Klein–Gordon levels of a spinless particle in a Coulomb potential with a Gaussian well, from both sides

In the continuum in three dimensions (ħ = c = 1, unit mass), (E − V)²ψ = (1 − ∇²)ψ with V = −0.45/r − 0.3e^(−0.05r²). The less singular solution is taken at r = 0. Bound the lowest positive E for ℓ = 0, ℓ = 1 and ℓ = 2. Errors are relative to the binding energy 1 − E.

Bounds are rounded outwards (lower ones down, upper ones up). Errors come from the printed numbers.

In each sector, and for any φ(r), completing a square gives 1 − ∇² ≥ M = 1 + φ′ + (2ℓ + 2)φ/r − φ². A solution needs (E − V)² ≥ M somewhere, and V ≤ 0, so E ≥ inf L with L = V + √M. From above, a trial energy E < 1 is at or above the level once ⟨(E − V)²⟩ ≥ 1 + ⟨p²⟩ in some state, so any reduced radial function u gives E ≤ ⟨V⟩ + √(1 + ⟨p²⟩ − ⟨V²⟩ + ⟨V⟩²). From a simple start, and with coefficients from convex optimization, each step adds the term that does best and can be rounded and proved in interval arithmetic, with near ties going to the shorter formula. A few of the others, picked by rank, are compared with it, using unrounded and uncertified optima. The tables give L at a few radii, the lower bound's error, and the time to round and prove it. Errors are measured from the middle of a validated node count's interval.

Take ℓ = 0.
1. With φ = 0.283/r + 0.6, M = 0.202911/r² + 0.8604/r + 0.64 and L ≥ 0.569, tightest at r ≈ 1.1.
2. Adding r/(25 + r²) removes 78% of the error. That gain would be 91% as large with r/√(25 + r²) and 44% with 1/(0.5 + r). With φ = 0.286/r + 0.546 + 1.8r/(25 + r²), M = 0.204204/r² + 0.779688/r + 0.701884 + 4.3704/(25 + r²) − 1.9656r/(25 + r²) − 6.84r²/(25 + r²)² and L ≥ 0.5901, tightest at r ≈ 1.9.
3. Adding r/(4 + r²) removes 72% of the error. That gain would be 97% as large with r/√(4 + r²) and 41% with r e^(−5r). With φ = 0.2821/r + 0.56 + 2.3r/(25 + r²) − 0.16r/(4 + r²), M = 0.20251959/r² + 0.804048/r + 0.6864 − 0.389728/(4 + r²) + 0.1792r/(4 + r²) + 5.60234/(25 + r²) − 2.576r/(25 + r²) + 0.2944r²/(4 + r²)² + 0.736r²/((25 + r²)(4 + r²)) − 9.89r²/(25 + r²)² and L ≥ 0.5943, tightest at r ≈ 0.046, 0.54 and 2.3.
4. Adding r/√(25 + r²) removes 56% of the error. That gain would be 95% as large with e^(−0.2r) and 13% with r/(0.04 + r²). With φ = 0.2821/r + 0.5605 + r/(25 + r²) − 0.128r/(4 + r²) + 0.228r/√(25 + r²), φ′ + 2φ/r = 0.2821/r² + 1.121/r + (75 + r²)/(25 + r²)² − 0.128(12 + r²)/(4 + r²)² + 0.228(75 + 2r²)/(25 + r²)^(3/2) and L ≥ 0.59521, tightest at r ≈ 0.68 and 2.4.
A node count gives 0.595926 < E < 0.595927.
step | L(0.08) | L(0.51) | L(1.3) | L(2.5) | L(5) | error | time
1 | 0.640 | 0.584 | 0.571 | 0.609 | 0.730 | 6.7% | 50 ms
2 | 0.5961 | 0.5953 | 0.5923 | 0.5931 | 0.6538 | 1.4% | 0.1 s
3 | 0.5945 | 0.5945 | 0.5954 | 0.5944 | 0.6301 | 0.40% | 0.2 s
4 | 0.59545 | 0.59533 | 0.59573 | 0.59529 | 0.6099 | 0.18% | 0.4 s
u = r e^(−0.84r) has ⟨p²⟩ = 0.7056, ⟨V⟩ ≈ −0.6271 and ⟨V²⟩ ≈ 0.5563, so the root is about 1.2420 and E ≤ 0.615 (4.7%). u = r^0.74 e^(−0.69r) has ⟨p²⟩ ≈ 0.99188, ⟨V⟩ ≈ −0.66731 and ⟨V²⟩ ≈ 0.83832, so the root is about 1.26446 and E ≤ 0.5972 (0.32%). The Schrödinger level, near 0.6897 with its rest mass, is too high by about 23%.

Take ℓ = 1.
1. With φ = 0.07/r + 0.52, M = 0.2051/r² + 2.0072/r + 0.7296 and L ≥ 0.85, tightest at r ≈ 2.8.
2. Adding r e^(−0.2r) removes 74% of the error. That gain would be 99% as large with r/(25 + r²). The constant drops out. With φ = 0.2/r + 0.304r e^(−0.2r), M = 0.56/r² + 1 + 1.3984e^(−0.2r) − 0.0608r e^(−0.2r) − 0.092416r²e^(−0.4r) and L ≥ 0.8728, tightest at r ≈ 0.85 and 3.7.
3. Adding r/(100 + r²) removes 89% of the error. That gain would be 99% as large with r e^(−0.1r). With φ = 0.27/r + 0.206r e^(−0.2r) + 5.28r/(100 + r²), M = 0.7371/r² + 1 + 0.91876e^(−0.2r) − 0.0412r e^(−0.2r) − 0.042436r²e^(−0.4r) + 23.5488/(100 + r²) − 2.17536r²e^(−0.2r)/(100 + r²) − 38.4384r²/(100 + r²)² and L ≥ 0.87974, tightest at r ≈ 3.8 and 6.9.
A node count gives 0.880629 < E < 0.880630.
step | L(1) | L(2.2) | L(3.6) | L(5.6) | L(9) | error | time
1 | 0.980 | 0.858 | 0.860 | 0.903 | 0.922 | 26% | 40 ms
2 | 0.8750 | 0.8808 | 0.8729 | 0.8840 | 0.9159 | 6.6% | 90 ms
3 | 0.88910 | 0.88034 | 0.87977 | 0.87999 | 0.88281 | 0.75% | 0.1 s
u = r² e^(−0.59r) has ⟨p²⟩ = 0.3481, ⟨V⟩ ≈ −0.26974 and ⟨V²⟩ ≈ 0.09448, so the root is about 1.15169 and E ≤ 0.8820 (1.1%). u = r² e^(−0.655√(r² + 2.25)) has ⟨p²⟩ ≈ 0.356325, ⟨V⟩ ≈ −0.275571 and ⟨V²⟩ ≈ 0.095115, so the root is about 1.156352 and E ≤ 0.88079 (0.13%).

Take ℓ = 2.
1. With φ = 1.3/r + 0.28, M = 4.81/r² + 0.952/r + 0.9216 and L ≥ 0.96, tightest at r ≈ 4.2 and ∞.
2. Adding r e^(−r) removes 87% of the error. That gain would be 99.7% as large with r/(25 + r²). With φ = 2.4/r + 0.137 − 2.98r e^(−r), M = 6.24/r² + 0.1644/r + 0.981231 − 6.556e^(−r) + 3.79652r e^(−r) − 8.8804r²e^(−2r) and L ≥ 0.9796, tightest at r ≈ 5.5 and 17.
A node count gives 0.98261 < E < 0.98262.
step | L(3) | L(5) | L(9.1) | L(16) | L(30) | error | time
1 | 0.9904 | 0.9662 | 0.9871 | 0.9718 | 0.9641 | 130% | 50 ms
2 | 0.9898 | 0.9805 | 0.9839 | 0.9798 | 0.9818 | 17% | 0.1 s
u = r³ e^(−0.43r) has ⟨p²⟩ = 0.1849, ⟨V⟩ ≈ −0.10080 and ⟨V²⟩ ≈ 0.01605, so the root is about 1.08582 and E ≤ 0.9851 (14%). u = r^2.24 e^(−0.279r) has ⟨p²⟩ ≈ 0.14220, ⟨V⟩ ≈ −0.08210 and ⟨V²⟩ ≈ 0.01227, so the root is about 1.06615 and E ≤ 0.9841 (8.5%).

Without the node counts, the best bounds above put the steps from one of these levels to the next between 0.2825 and 0.2856, and between 0.0988 and 0.1044.